Adsorbed layer on the Lieb lattice, with V₁, V₂, V₃, ε_A and ε_B

The infinite Lieb lattice consists of the integer points (x, y) with no odd coordinate (type A) or one (type B), with metric R² = x² + y². Each site has an occupation n = 0 or 1, and H = Σ V nᵢnⱼ, counting each pair once, with couplings labelled by symmetry class. A particle also costs ε_A on type A and ε_B on type B. The particles model adatoms on the top (A) and bridge (B) sites of an fcc(100) face, ignoring any lower symmetry of the substrate.

class | R² | example | pairs per site
1 | 1 | (0,0) to (1,0), A–B | 4/3
2 | 2 | (1,0) to (0,1), B–B | 4/3
3 | 4 | (0,0) to (2,0), A–A | 2/3

Bound the least energy per site E₀ at each coverage θ from 0 to 1, for (V₁, V₂, V₃, ε_A, ε_B) = (10, 3, 1, 0, 3), (3, 2, 1, 1, 0), (8, 1, 3, 0, 5), (3, 1, 2, 0, 3), (3, 2, 1, 0, 1) and (8, 3, 1, 0, 6).

With spatial averages θ = ⟨n⟩ and P = ⟨nᵢnⱼ⟩, the energy per site is E = (4/3)V₁P₁ + (4/3)V₂P₂ + (2/3)V₃P₃ + (1/3)ε_A θ_A + (2/3)ε_B θ_B. An inequality that holds in every state of a small cluster can be averaged over all the cluster's symmetry images. That makes it a linear constraint on these moments in any configuration, periodic or not. Below, a, b, c, … are the values on a cluster's sites, in order, and brackets give the classes of their pairs. Coexisting domains of two structures attain the chord between their points (θ, E). Kanamori's method proves a chord to be E₀ by writing E minus the chord as a sum of nonnegative terms. Overall θ = (θ_A + 2θ_B)/3.

For (10, 3, 1, 0, 3), E = 2θ_B + (40/3)P₁ + 4P₂ + (2/3)P₃. A search of periodic cells suggests these structures, with moments (θ_A, θ_B, P₁, P₂, P₃):
I: the empty lattice; (0, 0, 0, 0, 0); θ = 0, E = 0
II: particles only where x + y ≡ 0 mod 4 (6-site √2×√2 cell); (1/2, 0, 0, 0, 0); θ = 1/6, E = 0
III: particles on type A and vacancies on type B; (1, 0, 0, 0, 1); θ = 1/3, E = 2/3
IV: vacancies on type A and particles on type B; (0, 1, 0, 1, 0); θ = 2/3, E = 6
V: vacancies only where x + y ≡ 0 mod 4 (6-site √2×√2 cell); (1/2, 1, 1/2, 1, 0); θ = 5/6, E = 38/3
VI: the full lattice; (1, 1, 1, 1, 1); θ = 1, E = 20

Chord I–II is exact, as E = 2θ_B + (40/3)P₁ + 4P₂ + (2/3)P₃ ≥ 0.
On the straight row a (0,0), b (1,0), c (2,0) [types ABA; ab, bc in class 1; ac in 3], the integer N = a+b+c has ⟨N⟩ = 2θ_A + θ_B and ⟨N²⟩ = 2θ_A + θ_B + 4P₁ + 2P₃, so (N−1)(N−2) ≥ 0 gives L₁ = 1 − 2θ_A − θ_B + 2P₁ + P₃ ≥ 0.
Chord II–III is exact, as E − (4θ − 2/3) = (2/3)L₁ + 12P₁ + 4P₂ ≥ 0.
On the right triangle a (0,0), b (1,0), c (0,1) [types ABB; ab, ac in 1; bc in 2], (a+b+c−1)(a+b+c−2) ≥ 0 gives L₂ = 1 − θ_A − 2θ_B + 2P₁ + P₂ ≥ 0.
Chord III–IV is exact, as E − (16θ − 14/3) = (2/3)L₁ + 4L₂ + 4P₁ ≥ 0.
On (0,0), (1,0) [types AB; in class 1], L₃ = ⟨(1−a)(1−b)⟩ = 1 − θ_A − θ_B + P₁ ≥ 0.
On (1,0), (0,1) [types BB; in class 2], L₄ = ⟨(1−a)(1−b)⟩ = 1 − 2θ_B + P₂ ≥ 0.
Chord IV–V is exact, as E − (40θ − 62/3) = (2/3)L₁ + 12L₃ + 4L₄ + 4(1 − θ_B) ≥ 0.
On (0,0), (2,0) [types AA; in class 3], L₅ = ⟨(1−a)(1−b)⟩ = 1 − 2θ_A + P₃ ≥ 0.
Chord V–VI is exact, as E − (44θ − 24) = (40/3)L₃ + 4L₄ + (2/3)L₅ + 6(1 − θ_B) ≥ 0.

So at chemical potential μ the ground state has θ = 1/6 for 0 < μ < 4, θ = 1/3 for 4 < μ < 16, θ = 2/3 for 16 < μ < 40 and θ = 5/6 for 40 < μ < 44. A linear program at fixed θ also bounds E₀, starting from the range that the one-site moments leave each term alone (Fréchet's inequalities). The table gives its bound at the θ of II, III, IV and V as larger clusters are admitted, and the worst gap there, relative to the 10/3 by which IV beats a random arrangement with the same θ, which has E = 28/3.

θ | 1/6 | 1/3 | 2/3 | 5/6 | gap
each term alone (Fréchet) | 0 | 1/2 | 6 | 38/3 | 5.0%
plus L on ≤ 3 sites | 0 | 2/3 | 6 | 38/3 | 0

For (3, 2, 1, 1, 0), E = (1/3)θ_A + 4P₁ + (8/3)P₂ + (2/3)P₃. The candidates are:
I: θ = 0, E = 0
VII: particles only where y ≡ 1 mod 2 (3-site cell); (0, 1/2, 0, 0, 0); θ = 1/3, E = 0
VIII: particles only at (0,0), (1,0), (1,2), with periods (2,2), (2,−2) (6-site √2×√2 cell); (1/2, 1/2, 1/4, 0, 0); θ = 1/2, E = 7/6
IV: θ = 2/3, E = 8/3
V: θ = 5/6, E = 29/6
VI: θ = 1, E = 23/3

Chord I–VII is exact, as E = (1/3)θ_A + 4P₁ + (8/3)P₂ + (2/3)P₃ ≥ 0.
Chord VII–VIII is exact, as E − (7θ − 7/3) = 2L₂ + (1/3)L₄ + (1/3)P₂ + (2/3)P₃ ≥ 0.
Chord VIII–IV is exact, as E − (9θ − 10/3) = (2/3)L₁ + (4/3)L₂ + (4/3)L₄ ≥ 0.
Chord IV–V is exact, as E − (13θ − 6) = (2/3)L₁ + (8/3)L₃ + (8/3)L₄ ≥ 0.
Chord V–VI is exact, as E − (17θ − 28/3) = 4L₃ + (8/3)L₄ + (2/3)L₅ + 2(1 − θ_B) ≥ 0.
So θ = 1/3 for 0 < μ < 7, θ = 1/2 for 7 < μ < 9, θ = 2/3 for 9 < μ < 13 and θ = 5/6 for 13 < μ < 17.

For (8, 1, 3, 0, 5), E = (10/3)θ_B + (32/3)P₁ + (4/3)P₂ + 2P₃. The candidates are:
I: θ = 0, E = 0
II: θ = 1/6, E = 0
IX: particles only at (0,0), (2,1), (1,2), (3,2), (2,3), with periods (4,0), (0,4) (12-site 2×2 cell); (1/4, 1/2, 0, 1/4, 0); θ = 5/12, E = 2
IV: θ = 2/3, E = 14/3
V: θ = 5/6, E = 10
VI: θ = 1, E = 52/3

Chord I–II is exact, as E = (10/3)θ_B + (32/3)P₁ + (4/3)P₂ + 2P₃ ≥ 0.
On a (0,0), b (1,0), c (2,0), d (0,1), e (2,1), f (0,2) [types ABABBA], add these lines, whose means follow the arrows:
  −(a + c) → −2θ_A
  −(b + d) → −2θ_B
  ab + ad + bc + ce + df → 5P₁
  bd + be → 2P₂
  ac + af → 2P₃
  cd − ef → 0, in a further class 4, with R² = 5
Over 2⁶ states the least sum is −1, so L₆ = 1 − 2θ_A − 2θ_B + 5P₁ + 2P₂ + 2P₃ ≥ 0.
Chord II–IX is exact, as E − (8θ − 4/3) = (2/3)L₁ + (2/3)L₆ + 6P₁ ≥ 0.
Chord IX–IV is exact, as E − ((32/3)θ − 22/9) = (10/9)L₁ + (4/3)L₂ + (52/9)P₁ + (8/9)P₃ ≥ 0.
Chord IV–V is exact, as E − (32θ − 50/3) = 2L₁ + (20/3)L₃ + (4/3)L₄ + (20/3)(1 − θ_B) ≥ 0.
Chord V–VI is exact, as E − (44θ − 80/3) = (32/3)L₃ + (4/3)L₄ + 2L₅ + (38/3)(1 − θ_B) ≥ 0.
So θ = 1/6 for 0 < μ < 8, θ = 5/12 for 8 < μ < 32/3, θ = 2/3 for 32/3 < μ < 32 and θ = 5/6 for 32 < μ < 44.

For (3, 1, 2, 0, 3), E = 2θ_B + 4P₁ + (4/3)P₂ + (4/3)P₃. The candidates are:
I: θ = 0, E = 0
II: θ = 1/6, E = 0
X: particles only where 2x + y ≡ 0 mod 4 (6-site cell); (1/2, 1/4, 0, 0, 1/4); θ = 1/3, E = 5/6
IX: θ = 5/12, E = 4/3
IV: θ = 2/3, E = 10/3
V: θ = 5/6, E = 16/3
VI: θ = 1, E = 26/3

Chord I–II is exact, as E = 2θ_B + 4P₁ + (4/3)P₂ + (4/3)P₃ ≥ 0.
Chord II–X is exact, as E − (5θ − 5/6) = (1/3)L₁ + (1/2)L₆ + (5/6)P₁ + (1/3)P₂ ≥ 0.
Chord X–IX is exact, as E − (6θ − 7/6) = (1/3)L₁ + (1/3)L₂ + (1/2)L₆ + (1/6)P₁ ≥ 0.
Chord IX–IV is exact, as E − (8θ − 2) = (2/3)L₁ + (4/3)L₂ + (2/3)P₃ ≥ 0.
Chord IV–V is exact, as E − (12θ − 14/3) = (4/3)L₁ + (4/3)L₃ + (4/3)L₄ + (2/3)(1 − θ_B) ≥ 0.
Chord V–VI is exact, as E − (20θ − 34/3) = 4L₃ + (4/3)L₄ + (4/3)L₅ + (14/3)(1 − θ_B) ≥ 0.
So θ = 1/6 for 0 < μ < 5, θ = 1/3 for 5 < μ < 6, θ = 5/12 for 6 < μ < 8, θ = 2/3 for 8 < μ < 12 and θ = 5/6 for 12 < μ < 20. At θ = 2/3 the linear program's bound, with Fréchet's inequalities always kept, drops from 10/3 to 19/6 without L₁. No other single L matters there.

For (3, 2, 1, 0, 1), E = (2/3)θ_B + 4P₁ + (8/3)P₂ + (2/3)P₃. The candidates are:
I: θ = 0, E = 0
II: θ = 1/6, E = 0
VII: θ = 1/3, E = 1/3
VIII: θ = 1/2, E = 4/3
XI: vacancies only where x ≡ 1 mod 2 (3-site cell); (1, 1/2, 1/2, 0, 1); θ = 2/3, E = 3
V: θ = 5/6, E = 16/3
VI: θ = 1, E = 8

Chord I–II is exact, as E = (2/3)θ_B + 4P₁ + (8/3)P₂ + (2/3)P₃ ≥ 0.
Chord II–VII is exact, as E − (2θ − 1/3) = (1/3)L₆ + (7/3)P₁ + 2P₂ ≥ 0.
On a (0,0), b (1,0), c (2,0), d (0,1), e (2,1), f (1,2) [types ABABBB], add:
  −4(a + c) → −8θ_A
  f − 3(d + e) − 5b → −10θ_B
  6(ab + bc) + 2(ad + ce) → 16P₁
  3(bd + be) + df + ef → 8P₂
  6ac → 6P₃
  de − bf → 0, in a further class 3″, with R² = 4
  2(ae + cd) − 2(af + cf) → 0, in class 4
Over 2⁶ states the least sum is −5, so L₇ = 5 − 8θ_A − 10θ_B + 16P₁ + 8P₂ + 6P₃ ≥ 0.
Chord VII–VIII is exact, as E − (6θ − 5/3) = (10/9)L₂ + (1/9)L₇ + (2/3)P₂ ≥ 0.
On the sites of L₇, add:
  −10(a + c) → −20θ_A
  2f − 6(d + e) − 12b → −22θ_B
  6(ab + bc) + 2(ad + ce) → 16P₁
  3(bd + be) + df + ef → 8P₂
  6ac → 6P₃
  de − bf → 0, in class 3″
  2(ae + cd) − 2(af + cf) → 0, in class 4
Over 2⁶ states the least sum is −17, so L₈ = 17 − 20θ_A − 22θ_B + 16P₁ + 8P₂ + 6P₃ ≥ 0.
Chord VIII–XI is exact, as E − (10θ − 11/3) = (10/9)L₂ + (2/3)L₄ + (1/9)L₈ ≥ 0.
On the sites of L₆, add:
  −f − 3(a + c) → −7θ_A
  −e − 3(b + d) → −7θ_B
  ab + ad + bc + ce + df → 5P₁
  bd + be → 2P₂
  ac + af → 2P₃
  cd − ef → 0, in class 4
Over 2⁶ states the least sum is −6, so L₉ = 6 − 7θ_A − 7θ_B + 5P₁ + 2P₂ + 2P₃ ≥ 0.
Chord XI–V is exact, as E − (14θ − 19/3) = (7/3)L₃ + 2L₄ + (1/3)L₉ ≥ 0.
Chord V–VI is exact, as E − (16θ − 8) = 4L₃ + (8/3)L₄ + (2/3)L₅ + (2/3)(1 − θ_B) ≥ 0.
So θ = 1/6 for 0 < μ < 2, θ = 1/3 for 2 < μ < 6, θ = 1/2 for 6 < μ < 10, θ = 2/3 for 10 < μ < 14 and θ = 5/6 for 14 < μ < 16. At θ = 1/2 the linear program's bound drops from 4/3 to 11/12 without L₂. No other single L matters there.

For (8, 3, 1, 0, 6), E = 4θ_B + (32/3)P₁ + 4P₂ + (2/3)P₃. The candidates are:
I: θ = 0, E = 0
II: θ = 1/6, E = 0
III: θ = 1/3, E = 2/3
XII: vacancies only at (0,0), (2,1), (1,2), (3,2), (2,3), with periods (4,0), (0,4) (12-site 2×2 cell); (3/4, 1/2, 1/4, 1/4, 1/2); θ = 7/12, E = 6
XIII: vacancies only where 2x + y ≡ 0 mod 4 (6-site cell); (1/2, 3/4, 1/4, 1/2, 1/4); θ = 2/3, E = 47/6
V: θ = 5/6, E = 40/3
VI: θ = 1, E = 58/3

Chord I–II is exact, as E = 4θ_B + (32/3)P₁ + 4P₂ + (2/3)P₃ ≥ 0.
Chord II–III is exact, as E − (4θ − 2/3) = (2/3)L₅ + (4/3)θ_B + (32/3)P₁ + 4P₂ ≥ 0.
Chord III–XII is exact, as E − ((64/3)θ − 58/9) = (4/9)L₁ + 4L₂ + (16/9)L₃ + (2/9)L₅ ≥ 0.
Chord XII–XIII is exact, as E − (22θ − 41/6) = (1/3)L₁ + (11/3)L₂ + (11/6)L₃ + (1/6)L₉ ≥ 0.
Chord XIII–V is exact, as E − (33θ − 85/6) = (1/3)L₁ + (55/6)L₃ + (11/3)L₄ + (1/6)L₉ ≥ 0.
Chord V–VI is exact, as E − (36θ − 50/3) = (32/3)L₃ + 4L₄ + (2/3)L₅ + (4/3)(1 − θ_B) ≥ 0.
So θ = 1/6 for 0 < μ < 4, θ = 1/3 for 4 < μ < 64/3, θ = 7/12 for 64/3 < μ < 22, θ = 2/3 for 22 < μ < 33 and θ = 5/6 for 33 < μ < 36.

The searches whose results were kept took 0.4 s.